Which operators carry a lower bound: one N–H σ bond and one N–N π bond of hydrazoic acid with its N2–N1–H angle at 75°

Hydrazoic acid (HN₃, SMILES N=[N+]=[N-], with its heavy atoms numbered from the left), with its N2–N1–H angle set to 75°. Bond lengths in Å: N2–N3 1.12; N1–H 1.00. We keep 4 electrons in 4 localized RHF/6-31G orbitals, and freeze the other 18. Filled in the mean field: 1 = σ(N1–H), 2 = π(N2–N3). Empty: 3 = π*(N2–N3), 4 = σ*(N1–H).

Let a_p and b_p remove an up and a down electron from orbital p, and E_pq = a_p†a_q + b_p†b_q. Then H = Σ h_pq E_pq + ½ Σ (pq|rs) (E_pq E_rs − δ_qr E_ps) is defined by these rounded integrals, with h_pq = h_qp and (pq|rs) = (qp|rs) = (rs|pq). Any others are set to zero. That can drop small repulsion integrals, apart from their mean field, which we add to h. With that and the rounding, this H is only a model of the active space. Energies are in millihartree.
h11 = −2108, h22 = −1901, h33 = −1377, h44 = −1230, h12 = 185, h13 = −26, h14 = −30, h23 = −184, h24 = 12, h34 = 7
(11|11) = 687, (11|22) = 322, (11|33) = 340, (11|44) = 638, (22|22) = 574, (22|33) = 550, (22|44) = 308, (33|33) = 565, (33|44) = 319, (44|44) = 645
(12|12) = 16, (13|13) = 44, (14|14) = 165, (23|23) = 162, (24|24) = 6, (34|34) = 17
(11|12) = −41, (11|13) = 94, (11|14) = 15, (11|23) = 62, (11|24) = 2, (11|34) = 32, (22|12) = 3, (22|13) = −56, (22|14) = 9, (22|23) = 45, (22|24) = −13, (22|34) = −27, (33|12) = 12, (33|13) = −52, (33|14) = 28, (33|24) = −10, (33|34) = −20, (44|12) = −42, (44|13) = 85, (44|14) = −27, (44|23) = 68, (44|24) = 6, (44|34) = 26
(12|13) = −15, (12|14) = 4, (12|23) = −43, (12|24) = 3, (12|34) = −4, (13|14) = 17, (13|23) = 25, (13|34) = 19, (14|24) = −14, (14|34) = 37, (23|24) = −18

E₀ is the lowest energy of this finite-basis H for N↑ = 2 up and N↓ = 2 down electrons. Write u_p = a_p†a_p and d_p = b_p†b_p for the occupations. ⟨H⟩ is linear in the moments, the expectation values of normal-ordered products, which make up the reduced density matrices (RDMs). As H is real, we can take the state to be real, so that a product and its adjoint have the same moment. We also average every state over exchanging up and down, so that ⟨d1⟩ = ⟨u1⟩ and so on. Minimizing ⟨H⟩ over all values of the moments that meet a chosen set of necessary conditions is a semidefinite program, and gives a lower bound (the variational 2-RDM method, or bootstrap).

The N-representability conditions that we impose are:
- Sum rules: ⟨(N↑ − 2)X⟩ = ⟨(N↓ − 2)X⟩ = 0, where X is 1, a_p†a_q or b_p†b_q.
- Box bounds: a product of occupations has a moment between 0 and 1, and any other moment is within ±0.5.
- ⟨A†A⟩ ≥ 0 for each single operator A that is a product of one or two creators or annihilators.
- The square O†O has ⟨O†O⟩ ≥ 0 for every real combination O of the operators in a chosen basis, so that their moment matrix ⟨A†B⟩ is positive semidefinite. It has a block for each way of changing N↑ and N↓, up to exchanging them: a†a (with b†b and 1), a†b, aa, ba, a†a†, a†b†, a and a†. Complete blocks give the P (pair), Q (hole pair) and G (particle–hole) conditions.

This H is small enough to diagonalize, so we do that first. To make a trial state, we take the main kets of the exact lowest state, and optimize and round their amplitudes. This trial state, which we don't normalize, gives an upper bound. In its kets, pq creates the singlet pair a_p†b_q† + a_q†b_p†, and pp creates a_p†b_p†.
ψ = 200|11 22⟩ − 32|11 33⟩ − 19|22 44⟩ + 8|12 33⟩ − 6|22 33⟩ + 3|11 34⟩ + 3|33 44⟩ − 2|22 34⟩
Its energy is U ≈ −5547.410, and its correlation energy, counted from its first ket, is 46. The orbitals hold 1.98, 1.95, 0.06 and 0.02 electrons, each rounded separately. By the gap we mean U minus the lower bound, and by a gain or loss a rise or fall of the lower bound. We also use E₀ to judge our progress and decide when to stop.

We start with all 101 operators in the basis. The bound is then −5548.447, and the gap is 1.037. Adding the T1 and T2 conditions as well, ⟨O†O + OO†⟩ ≥ 0 for every cubic O, would leave 0.400. The question is which of our operators the bound needs, if we let the gap grow to a limit of about 13. Choices are made before rounding, and ties or very near ties are broken arbitrarily. Gains, losses and computed bounds follow from the rounded gaps, so a very small gain or loss shows as zero. Moments, matrix entries, weights and other diagnostics are each rounded from unrounded values, so they can disagree in the last digits, or show as zero when small. Numbers are computed in floating point unless they are called proved. Proved bounds are rounded outwards, and the windows between them come from the printed numbers, as do percentages. By the minimizer we mean the optimal moments, taken near their analytic centre if they aren't unique.

Leaving aside the smallest blocks:
block | operators | gap without it | gap with no other block
a†a | 33 | 2.143 | 9.04
a†b | 16 | 1.703 | 348
aa | 6 | 1.037 | 2904
ba | 16 | 1.486 | 587
a†a† | 6 | 1.037 | 2904
a†b† | 16 | 2.972 | 462

The dual solution is a certificate: it writes ⟨H⟩ as the bound plus nonnegative terms, such as weighted squares. A term's slack is its value in ψ, so the slacks add up to the gap and show where the bound, or ψ, falls short. In a tight certificate, an operator's square can therefore have a large weight only if the operator nearly annihilates ψ. A certificate's split into squares isn't unique, so squares that we quote in different places can come from different splits.

These are some of the certificate's main squares:
weight | operator | slack
746 | a1†b1† − 0.1 a1†b2† − 0.1 a2†b1† + 0.1 a4†b4† + … | 0.07
509 | b3a3 − 0.24 b3a2 − 0.24 b2a3 + 0.16 b2a2 + … | 0.06
216 | a2†b2† + 0.16 a3†b3† − 0.1 a1†b3† − 0.1 a3†b1† + … | 0.05
210 | a2†b3 − 0.93 a3†b3 − 0.17 a3†b2 + 0.16 a3†b4 + … | 0.09
191 | d3 + 0.78 d2 + 0.65 u2 − 1.42 + … | 0.17
To see why a1†b1† and a4†b4† go together, note that a1†b1†|22 44⟩ = a4†b4†|11 22⟩. These kets have amplitudes −19 and 200 in ψ, so they cancel in a1†b1† + 0.095 a4†b4†. Its square averages to 0.0011 in ψ, against 0.010 for a1†b1† alone.
Note that b3a3|11 33⟩ = b2a2|11 22⟩. These kets have amplitudes −32 and 200 in ψ, so they cancel in b3a3 + 0.16 b2a2. Its square averages to 0.0040 in ψ, against 0.029 for b3a3 alone.
Note that a2†b2†|11 33⟩ = a3†b3†|11 22⟩. These kets have amplitudes −32 and 200 in ψ, so they cancel in a2†b2† + 0.16 a3†b3†. Its square averages to 0.00043 in ψ, against 0.025 for a2†b2† alone.

We first remove the whole of blocks aa, a†a†, a and a†, which leaves a gap of 1.059. We then try removing each operator in turn, and drop a1†a2, a2†a1, a3†a1, a4†a2, u4, b2†b3, b2†b4, d4, a1†b3, a3†b4, b4a2, b2a4, a1†b4† and a4†b1†, which add little. That leaves a gap of 1.123. From here we remove one operator at a time. Removing an operator is like adding an infinite ε to its diagonal entry in the moment matrix. As ε grows, the bound falls at the rate Z, the operator's diagonal entry in the certificate's Gram matrix. But Z shrinks as other operators take over, at first over the range r = −Z/(dZ/dε). So Zr is a rough guide to the loss. It is usually too low, and far too low if the others can't take over fully. One extra solve gives Z and r for every operator, from the interior-point solver's Hessian on the central path at a barrier weight of gap/200. The first time, we try every removal by solving again. After that we try the four with the least Zr, five at random, and those that lost least when last tried. We take the one that loses least, and the tables show it with a random sample of the others that we tried.

Next we remove these, with the gap after each: b1†b2 → 1.132; a4†b3 → 1.144; a3†a2 → 1.161; b3a2 → 1.180; b2a3 → 1.202.

With 62 operators left, the gap is 1.202. We try 17 removals, and show 6.
operator | Z | r | Zr | loss
u3 | 218 | 0.00062 | 0.14 | 0.277
a3†a4 | 6.1 | 0.0030 | 0.018 | 0.028
a4†a1 | 0.56 | 0.046 | 0.026 | 0.044
b4a1 | 249 | 0.000059 | 0.015 | 0.055
b3a4 | 21 | 0.0017 | 0.036 | 0.084
a3†b1† | 7.2 | 0.0044 | 0.032 | 0.047
We remove a3†a4, which moves an electron from σ*(N1–H) to π*(N2–N3). That makes d2 matter more: its loss rises from 0.623 to 0.874.

With 61 operators left, the gap is 1.230. We try 15 removals, and show 7.
operator | Z | r | Zr | loss
a4†a1 | 0.55 | 0.047 | 0.026 | 0.042
a1†b4 | 84 | 0.00014 | 0.012 | 0.138
a2†b1 | 17 | 0.0026 | 0.044 | 0.051
a3†b2 | 9.4 | 0.014 | 0.13 | 0.610
a4†b2 | 0.14 | 0.39 | 0.055 | 0.090
a1†b2† | 12 | 0.0027 | 0.032 | 0.044
a1†b3† | 7.0 | 0.0047 | 0.033 | 0.048
We remove a4†a1, which moves an electron from σ(N1–H) to σ*(N1–H).
The new minimizer has ⟨a1†a2†a4a3⟩ = −0.025 (0.000 in ψ; coefficient 0 in ⟨H⟩). For A = b1†b4, B = a2†a3, C = b3†b2 and D = a4†a1,
⟨A†A⟩ = ⟨u4⟩ − ⟨u1u4⟩ = 0.0101
⟨A†B⟩ = ⟨a1†b3†b2a4⟩ = −0.00426, ⟨B†B⟩ = ⟨u3⟩ − ⟨u2u3⟩ = 0.0285
⟨A†C⟩ = −⟨a1†a2†a4a3⟩ = 0.0245, ⟨B†C⟩ = ⟨a2†b2†b3a3⟩ = −0.1589, ⟨C†C⟩ = ⟨u2⟩ − ⟨u2u3⟩ = 0.969
⟨A†D⟩ = ⟨a1†b1†b4a4⟩ = −0.0964, ⟨B†D⟩ = −⟨a1†a2†a4a3⟩ = 0.0245, ⟨C†D⟩ = ⟨a1†b3†b2a4⟩ = −0.004, ⟨D†D⟩ = ⟨u1⟩ − ⟨u1u4⟩ = 0.99
So O = A − 0.7B − 0.13C + 0.1D has ⟨O†O⟩ = −0.0016, against 0.0013 in ψ.

Next we remove these, with the gap after each: b1†b4 → 1.309; a1†b2 → 1.356.

With 58 operators left, the gap is 1.356. We try 16 removals, and show 7.
operator | Z | r | Zr | loss
b1†b3 | 11 | 0.0084 | 0.092 | 0.156
b4†b2 | 0.10 | 0.37 | 0.037 | 0.061
a2†b4 | 6.0 | 0.0032 | 0.019 | 0.099
b2a1 | 0.38 | 0.21 | 0.080 | 0.056
b1a2 | 0.38 | 0.21 | 0.080 | 0.056
b1a4 | 249 | 0.000057 | 0.014 | 0.092
a1†b2† | 15 | 0.0029 | 0.044 | 0.067
We remove b2a1, which takes a pair from σ(N1–H) and π(N2–N3). That makes the constant matter more: its loss rises from 2.11 to 2.77.

Next we remove these, with the gap after each: b1a2 → 1.427; a3†b3 → 1.483.

With 55 operators left, the gap is 1.483. We try 16 removals, and show 7.
operator | Z | r | Zr | loss
b3a1 | 8.8 | 0.0042 | 0.037 | 0.139
b2a2 | 0.26 | 0.064 | 0.017 | 0.424
a1†b2† | 16 | 0.0026 | 0.042 | 0.059
a2†b1† | 16 | 0.0026 | 0.042 | 0.059
a2†b3† | 176 | 0.00053 | 0.093 | 162.1
a3†b3† | 7.7 | 0.051 | 0.39 | 3.76
a4†b2† | 2.5 | 0.017 | 0.043 | 0.095
We remove a1†b2†, which puts a pair into σ(N1–H) and π(N2–N3).

Next we remove a2†b4†, which leaves a gap of 1.632.

With 53 operators left, the gap is 1.632. We try 13 removals, and show 6.
operator | Z | r | Zr | loss
b4†b3 | 3.6 | 0.022 | 0.079 | 0.174
a2†b1 | 29 | 0.0092 | 0.27 | 28.13
a3†b2 | 9.2 | 0.061 | 0.56 | 0.794
b4a1 | 264 | 0.000064 | 0.017 | 0.106
b2a2 | 0.29 | 0.059 | 0.017 | 0.482
b1a4 | 264 | 0.000064 | 0.017 | 0.106
We remove b4a1, which takes a pair from σ(N1–H) and σ*(N1–H).
The new minimizer has ⟨a1†b4†b1a4⟩ = −0.0011 (0.0000 in ψ; coefficient 330 in ⟨H⟩, counting every term with this moment), ⟨u1d3⟩ = 0.025, ⟨u1d4⟩ = 0.0007, ⟨d1a3†a4⟩ = −0.0031, ⟨a1†b3†b1a3⟩ = −0.003 and ⟨a1†b3†b1a4⟩ = −0.0007. For O = b4a1 + b1a4 + 0.2 b3a1 + 0.2 b1a3,
⟨O†O⟩ = 2⟨u1d4⟩ + 0.08⟨u1d3⟩ + 2⟨a1†b4†b1a4⟩ + 0.8⟨d1a3†a4⟩ + 0.8⟨a1†b3†b1a4⟩ + 0.08⟨a1†b3†b1a3⟩ = 0.0014 + 0.0020 − 0.0022 − 0.0025 − 0.0006 − 0.0002 = −0.0021, against 0.00070 in ψ.

Next we remove b3†b4, which leaves a gap of 1.873.

With 51 operators left, the gap is 1.873. We try 15 removals, and show 8.
operator | Z | r | Zr | loss
b3†b2 | 13 | 0.12 | 1.6 | 2.58
b4†b3 | 2.6 | 0.025 | 0.065 | 0.149
a1†b4 | 99 | 0.00074 | 0.073 | 0.296
a2†b2 | 53 | 0.00061 | 0.032 | 22.09
a2†b4 | 9.0 | 0.0048 | 0.043 | 0.259
a4†b2 | 0.14 | 0.54 | 0.076 | 0.108
b3a1 | 5.6 | 0.035 | 0.20 | 0.327
b3a3 | 20 | 0.0028 | 0.056 | 21.49
We remove a4†b2, which moves an electron from π(N2–N3) to σ*(N1–H) and flips its spin.
The new minimizer has ⟨a2†b2†b3a3⟩ = −0.160 (−0.155 in ψ; coefficient 324 in ⟨H⟩) and ⟨u2d3⟩ = 0.0033 (0.0025 in ψ). For A = a2†b3, B = a3†b2, C = a3†b1 and D = a4†b2,
⟨A†A⟩ = ⟨u3⟩ − ⟨u2d3⟩ = 0.02848
⟨A†B⟩ = −⟨a2†b2†b3a3⟩ = 0.16013, ⟨B†B⟩ = ⟨u2⟩ − ⟨u2d3⟩ = 0.9673
⟨A†C⟩ = −⟨a1†b2†b3a3⟩ = 0.0396, ⟨B†C⟩ = ⟨a1†a2⟩ − ⟨d3a1†a2⟩ = 0.000, ⟨C†C⟩ = ⟨u1⟩ − ⟨u1d3⟩ = 0.964
⟨A†D⟩ = −⟨a2†b2†b4a3⟩ = −0.0238, ⟨B†D⟩ = −⟨d2a3†a4⟩ = −0.003, ⟨C†D⟩ = −⟨a1†b4†b3a2⟩ = 0.004, ⟨D†D⟩ = ⟨u2⟩ − ⟨u2d4⟩ = 0.97
So O = A − 0.17B − 0.04C + 0.02D has ⟨O†O⟩ = −0.00018, against 0.00013 in ψ.

With 50 operators left, the gap is 1.981. We try 10 removals, and show 6.
operator | Z | r | Zr | loss
a1†a3 | 66 | 0.017 | 1.1 | 1.96
d1 | 165 | 0.0015 | 0.25 | 0.197
b4†b3 | 3.1 | 0.026 | 0.081 | 0.199
b3a1 | 5.4 | 0.033 | 0.18 | 0.311
a1†b3† | 13 | 0.0047 | 0.061 | 0.146
a3†b3† | 10 | 0.060 | 0.60 | 4.68
We remove a1†b3†, which puts a pair into σ(N1–H) and π*(N2–N3).
The new minimizer has ⟨a1†b3†b1a3⟩ = −0.006 (0.000 in ψ; coefficient 88 in ⟨H⟩) and ⟨u3⟩ = 0.0321 (0.0291 in ψ). For A = a1†b3† and B = a3†b1†,
⟨A†A⟩ = 1 − ⟨u1⟩ − ⟨u3⟩ + ⟨u1d3⟩ = 0.0044
⟨A†B⟩ = ⟨a1†b3†b1a3⟩ = −0.0058, ⟨B†B⟩ = 1 − ⟨u1⟩ − ⟨u3⟩ + ⟨u1d3⟩ = 0.0044
So O = A + B has ⟨O†O⟩ = −0.0028, against 0.018 in ψ.

With 49 operators left, the gap is 2.127. We try 16 removals, and show 6.
operator | Z | r | Zr | loss
u2 | 141 | 0.0016 | 0.23 | 0.242
a4†a3 | 1.5 | 0.039 | 0.059 | 8.10
b4†b3 | 2.7 | 0.025 | 0.068 | 0.160
a2†b2 | 51 | 0.00070 | 0.036 | 22.08
a2†b4 | 7.8 | 0.0048 | 0.037 | 8.03
a3†b1 | 0.38 | 0.37 | 0.14 | 0.171
We remove b4†b3, which moves an electron from π*(N2–N3) to σ*(N1–H).
The new minimizer has ⟨a2†b3†b4a3⟩ = −0.007 (0.000 in ψ; coefficient 0 in ⟨H⟩) and ⟨a2†b2†b3a3⟩ = −0.160 (−0.155 in ψ; coefficient 324 in ⟨H⟩). For A = a2†a3, B = b4†b3, C = b3†b2 and D = b3†b1,
⟨A†A⟩ = ⟨u3⟩ − ⟨u2u3⟩ = 0.02941
⟨A†B⟩ = ⟨a2†b3†b4a3⟩ = −0.00696, ⟨B†B⟩ = ⟨u3⟩ − ⟨u3u4⟩ = 0.0260
⟨A†C⟩ = ⟨a2†b2†b3a3⟩ = −0.1601, ⟨B†C⟩ = 0, ⟨C†C⟩ = ⟨u2⟩ − ⟨u2u3⟩ = 0.967
⟨A†D⟩ = ⟨a1†b2†b3a3⟩ = −0.0422, ⟨B†D⟩ = 0, ⟨C†D⟩ = ⟨a1†a2⟩ − ⟨u3a1†a2⟩ = 0.000, ⟨D†D⟩ = ⟨u1⟩ − ⟨u1u3⟩ = 0.96
So O = A + 0.3B + 0.17C + 0.04D has ⟨O†O⟩ = −0.00075, against 0.0029 in ψ.

Next we remove u2, which leaves a gap of 2.474.

With 47 operators left, the gap is 2.474. We try 10 removals, and show 6.
operator | Z | r | Zr | loss
a4†a3 | 2.1 | 0.023 | 0.048 | 8.18
d1 | 15 | 0.0020 | 0.030 | 0.179
b2†b1 | 91 | 0.033 | 3.0 | 13.60
b4†b1 | 3.1 | 0.17 | 0.53 | 1.38
a2†b4 | 9.2 | 0.0059 | 0.054 | 8.11
a3†b1 | 0.41 | 0.42 | 0.17 | 0.309
We remove d1, which counts the down electrons in σ(N1–H).
The new minimizer has ⟨d1a2†a4⟩ = 0.0115 (0.000 in ψ; coefficient 8 in ⟨H⟩), ⟨u1⟩ = 0.9865, ⟨u4⟩ = 0.0113, ⟨u1u2⟩ = 0.961, ⟨u1d1⟩ = 0.9850, ⟨u2u4⟩ = 0.0057, ⟨u1a2†a4⟩ = 0.0063, ⟨d1a1†a2⟩ = −0.0057 and ⟨a1†b2†b4a2⟩ = 0.0003. For O = u1 − d1 + 0.8 a2†a4 + 0.2 b2†b1,
⟨O†O⟩ = 2⟨u1⟩ + 0.64[⟨u4⟩ − ⟨u2u4⟩] + 0.04[⟨u1⟩ − ⟨u1u2⟩] − 2⟨u1d1⟩ + 1.6⟨u1a2†a4⟩ + 0.4⟨d1a1†a2⟩ − 1.6⟨d1a2†a4⟩ + 0.32⟨a1†b2†b4a2⟩ = 1.9776 (diagonal) − 1.9805 (cross terms) = −0.0029, against 0.0020 in ψ.

Next we remove b4†b2, which leaves a gap of 2.953.

With 45 operators left, the gap is 2.953. We try 13 removals, and show 6.
operator | Z | r | Zr | loss
a4†a3 | 2.7 | 0.024 | 0.065 | 8.23
b4†b1 | 3.0 | 0.17 | 0.51 | 1.25
a3†b1 | 0.34 | 0.40 | 0.14 | 0.30
a4†b1 | 0.44 | 0.17 | 0.075 | 0.42
a4†b4 | 83 | 0.0064 | 0.53 | 199.5
a2†b2† | 513 | 0.010 | 5.1 | 20.71
We remove a3†b1, which moves an electron from σ(N1–H) to π*(N2–N3) and flips its spin.
The new minimizer has ⟨a2†b2†b3a3⟩ = −0.162 (−0.155 in ψ; coefficient 324 in ⟨H⟩) and ⟨u2d3⟩ = 0.0038 (0.0025 in ψ). For A = a2†b3, B = a3†b2, C = a3†b1 and D = a4†b1,
⟨A†A⟩ = ⟨u3⟩ − ⟨u2d3⟩ = 0.02897
⟨A†B⟩ = −⟨a2†b2†b3a3⟩ = 0.1616, ⟨B†B⟩ = ⟨u2⟩ − ⟨u2d3⟩ = 0.966
⟨A†C⟩ = −⟨a1†b2†b3a3⟩ = 0.0443, ⟨B†C⟩ = ⟨a1†a2⟩ − ⟨d3a1†a2⟩ = 0.002, ⟨C†C⟩ = ⟨u1⟩ − ⟨u1d3⟩ = 0.96
⟨A†D⟩ = −⟨a1†b2†b4a3⟩ = 0.023, ⟨B†D⟩ = −⟨a1†b3†b4a2⟩ = 0.006, ⟨C†D⟩ = −⟨d1a3†a4⟩ = 0.00, ⟨D†D⟩ = ⟨u1⟩ − ⟨u1d4⟩ = 0.99
So O = A − 0.17B − 0.05C − 0.02D has ⟨O†O⟩ = −0.00054, against 0.00082 in ψ.

With 44 operators left, the gap is 3.25. We try 11 removals, and show 5.
operator | Z | r | Zr | loss
a2†b3 | 23 | 0.0019 | 0.044 | 1.44
a4†b1 | 0.65 | 0.15 | 0.10 | 0.40
b3a1 | 9.3 | 0.024 | 0.22 | 0.43
b1a3 | 17 | 0.034 | 0.58 | 1.06
a4†b2† | 11 | 0.056 | 0.62 | 36.2
We remove a4†b1, which moves an electron from σ(N1–H) to σ*(N1–H) and flips its spin.
The new minimizer has ⟨a1†b2†b4a3⟩ = −0.05 (0.00 in ψ; coefficient 0 in ⟨H⟩). For A = a1†b4, B = a2†b3, C = a3†b2 and D = a4†b1,
⟨A†A⟩ = ⟨u4⟩ − ⟨u1d4⟩ = 0.010
⟨A†B⟩ = −⟨a1†b3†b4a2⟩ = 0.0048, ⟨B†B⟩ = ⟨u3⟩ − ⟨u2d3⟩ = 0.029
⟨A†C⟩ = −⟨a1†b2†b4a3⟩ = 0.053, ⟨B†C⟩ = −⟨a2†b2†b3a3⟩ = 0.161, ⟨C†C⟩ = ⟨u2⟩ − ⟨u2d3⟩ = 0.97
⟨A†D⟩ = −⟨a1†b1†b4a4⟩ = 0.094, ⟨B†D⟩ = −⟨a1†b2†b4a3⟩ = 0.053, ⟨C†D⟩ = −⟨a1†b3†b4a2⟩ = 0.00, ⟨D†D⟩ = ⟨u1⟩ − ⟨u1d4⟩ = 0.99
So O = A + 0.9B − 0.2C − 0.1D has ⟨O†O⟩ = −0.017, against 0.0053 in ψ.

With 43 operators left, the gap is 3.65. We try 11 removals, and show 6.
operator | Z | r | Zr | loss
a4†a3 | 2.5 | 0.023 | 0.058 | 8.16
a2†b1 | 58 | 0.024 | 1.4 | 30.2
a2†b4 | 8.2 | 0.013 | 0.11 | 8.65
a3†b2 | 1.2 | 0.10 | 0.12 | 0.25
b3a1 | 10 | 0.017 | 0.17 | 0.42
a4†b4† | 12 | 0.79 | 9.5 | 5.37
We remove a3†b2, which moves an electron from π(N2–N3) to π*(N2–N3) and flips its spin.

Next we remove these, with the gap after each: a1†b4 → 4.22; b3a1 → 4.71; a4†b3† → 5.57.

With 39 operators left, the gap is 5.57. We try 12 removals, and show 8.
operator | Z | r | Zr | loss
u1 | 10 | 0.0090 | 0.090 | 1.34
a1†a3 | 100 | 0.032 | 3.2 | 54.7
a4†a3 | 4.1 | 0.017 | 0.070 | 8.00
b2†b1 | 95 | 0.040 | 3.8 | 15.40
b4†b1 | 4.1 | 0.26 | 1.1 | 2.24
a2†b2 | 50 | 0.0016 | 0.080 | 22.14
a2†b4 | 5.0 | 0.016 | 0.080 | 8.43
a2†b3† | 118 | 0.0079 | 0.93 | 198.1
We remove u1, which counts the up electrons in σ(N1–H).

With 38 operators left, the gap is 6.91. We try 12 removals, and show 5.
operator | Z | r | Zr | loss
u3 | 88 | 0.011 | 1.0 | 2.71
a4†a3 | 3.8 | 0.017 | 0.065 | 7.98
b4†b1 | 4.4 | 0.26 | 1.1 | 1.98
a2†b3 | 3.4 | 0.082 | 0.28 | 29.9
a2†b4 | 4.7 | 0.011 | 0.052 | 8.09
We remove b4†b1, which moves an electron from σ(N1–H) to σ*(N1–H). That makes a4†b4† matter more: its loss rises from 6.13 to 43.7.

Next we remove u3, which leaves a gap of 11.25.

Every removal that we try now would take the gap past our limit, so we stop. A check of all the removals shows that the cheapest, of a3†b4†, would raise it to 17.63. We end with these 36 operators, for which the bound is −5558.66 and the gap is 11.25:
Block a†a: 1, a1†a3, a1†a4, a2†a3, a2†a4, a4†a3, b1†b3, b2†b1, d2, b3†b1, b3†b2, d3
Block a†b: a1†b1, a2†b1, a2†b2, a2†b3, a2†b4, a4†b4
Block ba: b1a1, b2a2, b1a3, b3a3, b4a3, b1a4, b3a4, b4a4
Block a†b†: all but a1†b2†, a1†b3†, a1†b4†, a2†b4†, a4†b1† and a4†b3†

Losses don't add. Two operators that can stand in for each other lose more together than the sum, and two that need each other lose less. We try a random 40 of the 419 pairs that share an orbital or a block. These are the three that lose most relative to the sum, the two that lose least, and two more at random:
A | B | without A | without B | without both
a2†a3 | b1†b3 | 122.3 | 112.9 | 215.5
a2†a3 | b3†b1 | 122.3 | 20.4 | 129.4
a4†a3 | b3a4 | 30.3 | 18.7 | 85.5
b2†b1 | a1†b1† | 33.2 | 62.0 | 254.5
b1a1 | a1†b1† | 6.97 | 62.0 | 223.9
b1a4 | a4†b4† | 179.9 | 50.9 | 230.5
a1†b1† | a4†b4† | 62.0 | 50.9 | 88.6

For a proof in whole numbers, we take the conditions that we chose, and leave out operators or split blocks wherever that loses little. We then search for whole numbers near their sum-of-squares certificate for 4⟨H⟩, by lattice reduction and simulated annealing, having found nothing good enough for 2⟨H⟩. Each Gram matrix Z below is given by its lower triangle. It is positive semidefinite, since in Gaussian elimination no pivot is negative, and a zero pivot has only zeros beside it, and so Σ Z_AB ⟨A†B⟩ ≥ 0.

d3: 1281
1: −1152 1046
d2: 1152 −1046 1046
a1†a4: 73 −5 5 500
b2†b1: 722 −667 667 −104 486
a1†a3: −671 596 −596 −97 −373 390
a2†a3: −609 559 −559 32 −372 282 387
a2†a4: −84 46 −46 −306 48 32 95 325
b1†b3: −405 389 −389 136 −270 176 260 0 242
a4†a3: −17 29 −29 92 −32 −24 64 0 73 53
b3†b2: −126 119 −119 41 −89 60 73 −17 57 13 18
b3†b1: −106 99 −99 20 −72 52 64 0 47 10 14 12
Pivots: 1281, 10, 0, 128, 37, 28, 46, 12, 22, 4.2, 0.02, 0.09

a1†b1: 3157
a2†b1: −1064 434
a4†b4: −660 112 330
a2†b4: −32 31 −12 77
a2†b2: −64 47 −24 0 24
a2†b3: 120 −62 7 −2 −21 21
Pivots: 3157, 75, 30, 67, 13, 1.2

b1a4: 1869
b3a3: 142 1413
b4a4: −314 54 1271
b3a4: 263 −115 145 101
b1a3: 118 −100 265 79 94
b4a3: 296 −153 −85 68 31 86
b2a2: 24 278 4 −26 −22 −32 55
b1a1: 22 31 147 27 36 0 5 20
Pivots: 1869, 1402, 1214, 19, 7.2, 6.7, 0.11, 0.05

a1†b1†: 4370
a3†b2†: −38 1860
a2†b2†: 59 184 1379
a2†b3†: 291 648 170 732
a2†b1†: −1056 28 407 −331 609
a3†b1†: 299 432 −322 −60 −48 330
a4†b2†: 136 −327 −74 −144 −24 −32 77
a3†b3†: 93 34 297 31 76 −62 −13 66
a4†b4†: 513 −22 20 22 −112 31 20 14 61
a3†b4†: 89 −12 −69 0 −41 22 7 −13 10 6
Pivots: 4370, 1860, 1360, 477, 38, 19, 8.7, 0.06, 0.04, 0.04

Sum rules: (N↑ − 2)(−5853 + 2391 u1 − 1060 a1†a2 + 768 a1†a3 + 96 a1†a4 + 543 u2 + 1088 a2†a3 − 32 a2†a4 + 611 u3 + 46 a3†a4 + 1858 u4 + 1515 d1 − 672 b1†b2 + 834 b1†b3 + 196 b1†b4 + 886 d2 + 1088 b2†b3 + 32 b2†b4 + 781 d3 + 276 b3†b4 + 1578 d4)
Subtract the averages of all these from 4⟨H⟩. For example, these coefficients of 4⟨H⟩ split as follows:
⟨a1†a2⟩: 2960 = 28 (a†a) + 94 (a†b) + 434 (a†b†) + 2404 (sum rules)
⟨d1a1†a2⟩: −656 = 2128 (a†b) − 2112 (a†b†) − 672 (sum rules)
⟨u3a1†a2⟩: −208 = 852 (a†a) − 1060 (sum rules)
⟨a1†b1†b3a3⟩: 352 = 104 (a†a) + 62 (ba) + 186 (a†b†)
⟨a1†b2†b3a3⟩: 400 = 248 (a†a) + 152 (a†b†)
⟨a1†b1†b4a3⟩: 272 = 40 (a†a) + 54 (ba) + 178 (a†b†)
⟨a1†b1†b4a4⟩: 1320 = 294 (ba) + 1026 (a†b†)
⟨a2†b2†b3a3⟩: 1296 = 146 (a†a) + 556 (ba) + 594 (a†b†)
⟨a2†b2†b4a3⟩: −288 = −34 (a†a) − 116 (ba) − 138 (a†b†)
The remainder is −22242 + 10⟨u1u3⟩ + 35⟨u1u4⟩ + 142⟨u1d4⟩ + 51⟨u2u3⟩ + 340⟨u2u4⟩ + 162⟨u2d3⟩, which by the box bounds is at least −22242.
So E₀ ≥ −22242/4. The computed bound was −5558.66, so this shorter proof gives up 1.84.

With the trial state, we have proved −5560.50 ≤ E₀ ≤ −5547.40, a window of 13.10, or 28% of ψ's correlation energy. Our earlier diagonalization gave E₀ ≈ −5547.81, so the lower bound is off by 12.69 and the upper by 0.41.